³⁶S in the d5/2–s1/2–d3/2 shell model with a surface delta force, spin 0

³⁶S is modelled as eight protons outside an inert ²⁸O core, in the finite basis of the orbits 0d5/2, 1s1/2 and 0d3/2 at ε = 0, 3.5 and 6 MeV. They interact only through the surface delta force −4πA δ(Ω₁₂), with all radial integrals set to 1 and A = 0.7 MeV. Bound E, the lowest of the 9 levels with spin I = 0.

Bounds are rounded outwards (lower ones down, upper ones up). Gaps come from the printed numbers, and each set of other percentages is rounded to sum to 100%, counting any unlisted rest.

Diagonal elements of the interaction V, in MeV:
d5/2–d5/2, J = 0, 2, 4: −2.10, −0.48, −0.20
d5/2–s1/2, J = 2, 3: −0.84, 0
d5/2–d3/2, J = 1…4: 0, −0.24, 0, −0.80
s1/2–s1/2, J = 0: −0.70
s1/2–d3/2, J = 1, 2: 0, −0.56
d3/2–d3/2, J = 0, 2: −1.40, −0.28
Between J = 0 pairs in d5/2, s1/2, d3/2, V ≈ [−2.10, −1.21, −1.71; −1.21, −0.70, −0.99; −1.71, −0.99, −1.40].

Average over all determinants of (d5/2)⁶ (s1/2)². Pair counts times means of the unrounded V are 15·(−0.420) for d5/2–d5/2, 12·(−0.350) for d5/2–s1/2 and 1·(−0.700) for s1/2–s1/2. With Σε = 7, this centroid, taken without regard to spin, is −4.20.

H is the sum over 28 pairs of V + (ε₁ + ε₂)/7, whose lowest eigenvalues are at least −3.596 (J = 0), −1.752 (J = 2), −0.492 (J = 4) and 0.181 (J = 2). So E ≥ 28·(−3.596) ≥ −100.69. By Yang's bound one pair state holds at most 8·6/(2·12) = 2 pairs, so filling the multiplets gives E ≥ 2·(−3.596) + 10·(−1.752) + 16·(−0.492) ≥ −32.59.

Minimizing ⟨H⟩ over two-body density matrices that obey necessary conditions gives a lower bound. Coupled to good angular momentum, the matrix has 30 entries, with ⟨I²⟩ = 0. D, Q and G require ⟨O†O⟩ ≥ 0 for O = aa, a†a† and a†a, and T1 and T2 require ⟨O†O + OO†⟩ ≥ 0 for a†a†a† and a†a†a, in blocks labelled by the rank of O. Where a row's optimum clearly violates a block not yet imposed, one is named.
conditions | blocks, largest size | E ≥ | gap | violated eigenvalue | time
D | 5, 5 | −50.7085 | 1090% | G(1): −4.1 | 20 ms
DQ | 10, 5 | −9.7922 | 116% | G(1): −1.0 | 30 ms
DG | 11, 8 | −5.1175 | 4.9% | Q(0): −0.055 | 80 ms
DQG | 16, 8 | −4.9549 | 1.1% | T2(1/2): −0.0063 | 80 ms
+T1 | 22, 10 | −4.9538 | 1.0% | T2(5/2): −0.0057 | 0.1 s
+T2 | 29, 32 | −4.9117 | 0.021% | – | 0.2 s
From above, seniority 0 (5 states, 2 ms) gives −4.8090 and diagonalization (81 states, 10 ms) gives −4.9108. So −4.9117 ≤ E ≤ −4.9108 MeV, with the lower bound from the +T2 row, whose own certificate isn't printed. Gaps to that upper bound are shares of 4.20 MeV, the depth of V's lowest eigenvalue.

In the trial state, the DQG certificate's squares make up its gap of 0.0441 MeV (G 51%, Q 45%, D 4%). Of its 6 G blocks, these matter most. Listed, from unrounded values, are the lowest eigenvalue at the DQ optimum, the MeV lost if the block is dropped, its squares' value in the trial state, and the main transitions in its leading square (where that is well determined).
block | eigenvalue | loss | value | transitions
(1) | −1.00 | 0.52 | 0.01 | –
(2) | −0.78 | 0.058 | 0.005 | 79% d3/2→d5/2, 12% d3/2→s1/2, 5% s1/2→d5/2
(3) | −0.59 | 0.024 | 0.01 | 54% s1/2→d5/2, 30% d5/2→d5/2, 12% d5/2→s1/2

The orbits' occupations (uncertified), and the number of pairs in the fullest J = 0 state:
optimum | d5/2 | s1/2 | d3/2 | pairs
DQ | 5.00 | 1.00 | 2.00 | 4.41
DQG | 5.91 | 1.87 | 0.22 | 1.12
+T1 | 5.91 | 1.87 | 0.22 | 1.12
+T2 | 5.92 | 1.88 | 0.20 | 1.10
seniority 0 | 5.92 | 1.87 | 0.21 | 1.12
diagonalization | 5.92 | 1.88 | 0.20 | 1.10

With ⟨H⟩ ≤ −4.9 (just above the upper bound) added, the last rung proves that the lowest state has, on average, 5.88 to 5.95 nucleons in d5/2, 1.83 to 1.93 in s1/2 and 0.15 to 0.27 in d3/2. So s1/2 holds at least 0.07 fewer than the 2 of simple filling.